Bounds from concavity in the Kondo lattice model on the triangular necklace at n = 1

Spin-½ electrons move on an infinite one-dimensional lattice with sites A, B and C in each cell. Each site i also has a localized spin ½, labelled i′. Each cell's bonds, with the far end's cell offset in brackets, are of three types:
  α (in triangles): A–B, A–C
  β (in triangles): B–C
  γ (backbone): A–A(1)
Coordination numbers are 4 for A, and 2 for B and C.

  H = −Σ_bonds t T_ij + Σ_sites J_K S_i·S_i′,

with T_ij = Σ_σ (c†_iσ c_jσ + h.c.), n_i = n_i↑ + n_i↓ and S_i the spin at i. Here t = 1 and J_K = −4. There is n = 1 electron per site, and e is the ground-state energy per site. What do energy bounds at other values of J_K prove about w = ⟨∂H/∂J_K⟩ per site, in any ground state at J_K = −4?

Bounds on e and w are rounded outwards (lower ones down, upper ones up). Gaps come from the printed numbers.

Here w = (1/3)⟨S_i·S_i′ on A⟩ + (2/3)⟨S_i·S_i′ on B and C⟩, averaged over equivalent terms. The ground state at J_K = −4 is a trial state at any other J_K, so e(J_K) ≤ e(−4) + (J_K + 4)w. A lower bound at a larger J_K therefore limits w from below, and one at a smaller J_K from above.

Lower bounds come from Anderson's argument. In a symmetry-averaged state equivalent terms have equal means, so one cell of H − μ Σ n_i has the same mean as any cluster operator h with the same total coefficient for each type of term. That mean is at least the lowest level of h over all particle numbers, or the sum of these if several clusters share h. The equivalent sites are B ~ C. The coefficients are optimized on the sites A0 B0 C0 (I) and A0 B0 A1 (II), and then on A0 A1 B1 C1 A2, there with T_ij and S_i·S_j allowed on further pairs, in 2 s a point. Sites are named by position, so B1 is site B of cell 1. Upper bounds are from matrix-product states of bond dimension up to 56. The gap between the two is given relative to the energy that the upper bound gains over uncorrelated sites, filled at random so as to minimize just the on-site terms.

At J_K = −4, with sites numbered from 1 as listed, the coefficients on three sites, at μ = 0.44, round to
  h on I = −1.46(T_12 + T_13)/2 − T_23 − 0.01 S_1·S_1′ − 8(S_2·S_2′ + S_3·S_3′)/2 − 0.44 n_1 − 0.88(n_2 + n_3)/2.
  h on II = −0.54 T_12 − T_13 − 3.99 S_1·S_1′.
With 0, 1, 2, … electrons the lowest levels are about 0.00, −2.88, −4.913, −4.915, −4.915, −4.20, −2.64 on I; 0.00, −1.74, −2.619, −2.619, −2.619, −1.74, 0.00 on II. The proved minima give e ≥ [−4.9149 − 2.6194 + 0.44 × 3]/3 ≥ −2.072.

At J_K = −8, the coefficients on three sites, at μ = 0.11, round to
  h on I = −1.44(T_12 + T_13)/2 − T_23 − 15.78(S_2·S_2′ + S_3·S_3′)/2 − 0.31 n_1 − 0.28(n_2 + n_3)/2.
  h on II = −0.56 T_12 − T_13 − 7.25 S_1·S_1′ − 0.75 S_3·S_3′ − 0.22 S_2·S_2′ + 0.11 n_1 + 0.09 n_3 + 0.06 n_2.
The levels are about 0.00, −3.44, −5.622, −5.672, −5.654, −4.01, −1.18 on I; 0.00, −2.29, −3.047, −3.044, −2.92, −1.98, 0.52 on II. The proved minima give e ≥ [−5.6723 − 3.0466 + 0.11 × 3]/3 ≥ −2.797. A separate certificate, not shown, has less rounded coefficients, and its own minima over all particle numbers give −2.796.

The table's other lower bounds, including all those on 5 sites, come from separate certificates that are not shown. Unless stated otherwise, what follows uses the better lower bound in each row.
J_K | lower bound, 3 sites | lower bound, 5 sites | upper bound | uncorrelated sites | gap
−16 | −4.499 | −4.316 | – | – | –
−12 | −3.619 | −3.408 | – | – | –
−8 | −2.796 | −2.565 | −2.505 | −2.000 | 12%
−6 | −2.417 | −2.184 | – | – | –
−4 | −2.072 | −1.843 | −1.748 | −1.000 | 13%
−3 | −1.918 | −1.693 | – | – | –
−2 | −1.781 | −1.561 | −1.455 | −0.500 | 11%
−1 | −1.670 | −1.456 | – | – | –
0 | −1.600 | −1.401 | – | – | –

The chords from J_K = −4 are:
  to −16: w ≤ (−1.748 + 4.316)/12 ≤ 0.214
  to −12: w ≤ (−1.748 + 3.408)/8 ≤ 0.208
  to −8: w ≤ (−1.748 + 2.565)/4 ≤ 0.205
  to −6: w ≤ (−1.748 + 2.184)/2 ≤ 0.218
  to −3: w ≥ (−1.693 + 1.748) ≥ 0.055
  to −2: w ≥ (−1.561 + 1.748)/2 ≥ 0.093
  to −1: w ≥ (−1.456 + 1.748)/3 ≥ 0.097
  to 0: w ≥ (−1.401 + 1.748)/4 ≥ 0.086
So 0.097 ≤ w ≤ 0.205, from J_K = −1 and −8. The trial state has 0.165 (uncertified). With three sites the range is 0.037 to 0.230. The short chord to −3 is not the best, and over so small a step the gap 0.095 amounts to 0.095 in w.

At J_K = −8 the best chords go to −4 and −12: w ≥ (−1.843 + 2.505)/4 ≥ 0.165 and w ≤ (−2.505 + 3.408)/4 ≤ 0.226, against 0.207 in the trial state.
At J_K = −2 the best chords go to 0 and −6: w ≥ (−1.401 + 1.455)/2 ≥ 0.027 and w ≤ (−1.455 + 2.184)/4 ≤ 0.183, against 0.112 in the trial state.
These two ranges overlap, so they do not prove that w changes at all. Concavity also fills in the table: e(−3.5) is at least the average of −1.843 and −1.693, so at least −1.768, and at most −1.748 + 0.5 × (0.205) ≤ −1.645.